Certifying the spin gap of a C₁₂H₁₂ hydrocarbon with one square in the Pariser–Parr–Pople model

The molecule is C₁₂H₁₂, with the SMILES C=CC(=C)C=CC(=C)C1=CC=C1. Its 12 carbons, numbered in that order, have one π orbital each, and the 12 bonds are 1–2–3–4, 5–6–7–8, 9–10–11–12, 3–5, 7–9 and 9–12. The Hamiltonian is H = −t Σ hᵢⱼ + U Σ nᵢ↑nᵢ↓ + Σ Vᵢⱼ(nᵢ − 1)(nⱼ − 1), where hᵢⱼ = Σσ (c†ᵢσ cⱼσ + h.c.) hops along a bond. Here t = 2.4 eV and U = 11.13 eV. The geometry is idealized as flat, with bonds of 1.4 Å, regular rings, radial bonds from the rings and 120° angles in the chains; 1–2–3–5, 2–3–5–6, 3–5–6–7, 5–6–7–9 and 6–7–9–10 are trans. The last sum has each pair of atoms once. At r Å apart, Vᵢⱼ is the Mataga–Nishimoto form U/(1 + Ur/14.4) rounded to 0.01 eV, which at the shortest distances gives 5.35 eV at 1.40 Å, 4.40 eV at 1.98 Å and 3.87 eV at 2.425 Å.

For 12 π electrons in this finite lattice model, E(S) is the lowest energy with total spin S. Which spin lies lowest, and by how much?

Bounds are rounded outwards (lower ones down, upper ones up). Gaps and ratios come from the rounded numbers.

The Hückel levels are ±5.4483, ±4.6624, ±3.5231, ±2.0343, ±1.0713 and 0 (twice) eV, so 12 free electrons leave an open shell, with two in the two orbitals at 0 eV. That level is spanned by |8⟩ − |9⟩ + |11⟩ and |10⟩ − |12⟩, which share no atom. Atoms 1, 3, 6, 8, 9 and 11 form one sublattice, against six in the other, so Ovchinnikov's rule suggests S = 0. The table has the first four of the seven possible spins.

S | multiplets | free electrons | E(S) ≤ (Lanczos vector)
0 | 226,512 | −33.48 | −20.576
1 | 382,239 | −33.48 | −20.157
2 | 196,625 | −31.34 | −18.861
3 | 44,044 | −27.27 | −16.534

The trial states suggest Δ = E(1) − E(0) ≈ 0.419 eV, but a positive lower bound on Δ needs a lower bound on E(1) above −20.576 eV. We minimize ⟨H⟩ over moments for which ⟨A†B⟩ is a positive semidefinite matrix, and verify the dual solution in interval arithmetic. The sector enters as ⟨A†Z⟩ = 0 for Z = Σnᵢ − 12 and the total Sᶻ − S and S⁺, which annihilate a multiplet's top state. Moments are averaged over particle–hole conjugation. Rung 0 draws A and B from 1, cᵢσ, nᵢ, nᵢ↑nᵢ↓, cᵢ↑cᵢ↓ and the spins Sᵢ, and each later rung adds a family, all together with adjoints, spin-rotated images and i ↔ j.

rung | added | moments | seconds | E(0) ≥ | E(1) ≥ | Δ ≥ | Δ ≤
0 | – | 312 and 552 | 0.5 | −33.479 | −33.479 | −12.903 | 13.322
1 | nᵢ↓cᵢ↑ on the 12 atoms | 408 and 750 | 0.7 | −24.248 | −23.786 | −3.210 | 4.091
2 | c†ᵢσ cⱼσ′ and cᵢσ cⱼσ′ on the 12 bonds | 873 and 1860 | 5.4 | −22.550 | −21.890 | −1.314 | 2.393
3 | Sᶻᵢcⱼ↑ + S⁻ᵢcⱼ↓ on the 12 bonds | 1215 and 2544 | 11 | −21.305 | −20.944 | −0.368 | 1.148
4 | nᵢcⱼ↑ on the 12 bonds | 1761 and 3649 | 30 | −21.186 | −20.826 | −0.250 | 1.029

No rung proves Δ > 0: the last leaves 0.669 eV between the bounds on E(1), which is 1.6 times the expected gap. The differences of each rung's two lower bounds, 0.462, 0.660, 0.361 and 0.360 eV from rung 1 on, are only estimates. At rung 2, a rotation-invariant mixture with only ⟨S²⟩ ≥ 2 has 873 moments and gives E(1) ≥ −22.499 eV, a loss of 0.609 eV. Keeping Sᶻ = 1 but dropping the condition on S⁺ gives −21.901 eV, a loss of 0.011 eV.

Some uncertified moments at rung 4, beside the trial states', are:

moment | S = 0, optimum | S = 0, trial | S = 1, optimum | S = 1, trial
⟨Sᶻ₁⟩ | 0.000 | 0.000 | 0.016 | 0.006
⟨Sᶻ₂⟩ | 0.000 | 0.000 | 0.003 | −0.004
⟨Sᶻ₃⟩ | 0.000 | 0.000 | 0.003 | 0.010
⟨Sᶻ₄⟩ | 0.000 | 0.000 | 0.078 | −0.018
⟨Sᶻ₅⟩ | 0.000 | 0.000 | 0.014 | −0.028
⟨Sᶻ₆⟩ | 0.000 | 0.000 | 0.035 | 0.030
⟨Sᶻ₇⟩ | 0.000 | 0.000 | −0.029 | −0.058
⟨Sᶻ₈⟩ | 0.000 | 0.000 | 0.229 | 0.218
⟨h₁₂⟩ | 1.564 | 1.594 | 1.538 | 1.594
⟨h₂₃⟩ | 0.758 | 0.703 | 0.783 | 0.703
⟨h₃₄⟩ | 1.366 | 1.446 | 1.297 | 1.443
⟨h₃₅⟩ | 0.848 | 0.749 | 0.894 | 0.753
⟨h₅₆⟩ | 1.391 | 1.466 | 1.332 | 1.459
⟨h₆₇⟩ | 0.850 | 0.740 | 0.888 | 0.746
⟨h₇₈⟩ | 1.246 | 1.363 | 1.156 | 1.263
⟨h₇₉⟩ | 0.904 | 0.816 | 0.943 | 0.918
electrons per orbital at −2.0343 | 1.833 | 1.825 | 1.823 | 1.824
electrons per orbital at −1.0713 | 1.700 | 1.728 | 1.612 | 1.724
electrons per orbital at 0.0000 | 1.000 | 1.000 | 1.000 | 1.000
electrons per orbital at 1.0713 | 0.300 | 0.272 | 0.388 | 0.277

For the plain Hubbard model on the same graph, in units of t, the first rungs give these lower bounds on Δ.

model | E(0) ≤ | E(1) ≤ | difference | rung 1 | rung 2 | rung 3
Hubbard, U = 1t | −11.427 | −11.391 | 0.036 | −0.175 | −0.166 | −0.039
Hubbard, U = 2t | −9.410 | −9.299 | 0.111 | −0.458 | −0.420 | −0.088
Hubbard, U = 4t | −6.614 | −6.382 | 0.232 | −0.822 | −0.727 | −0.158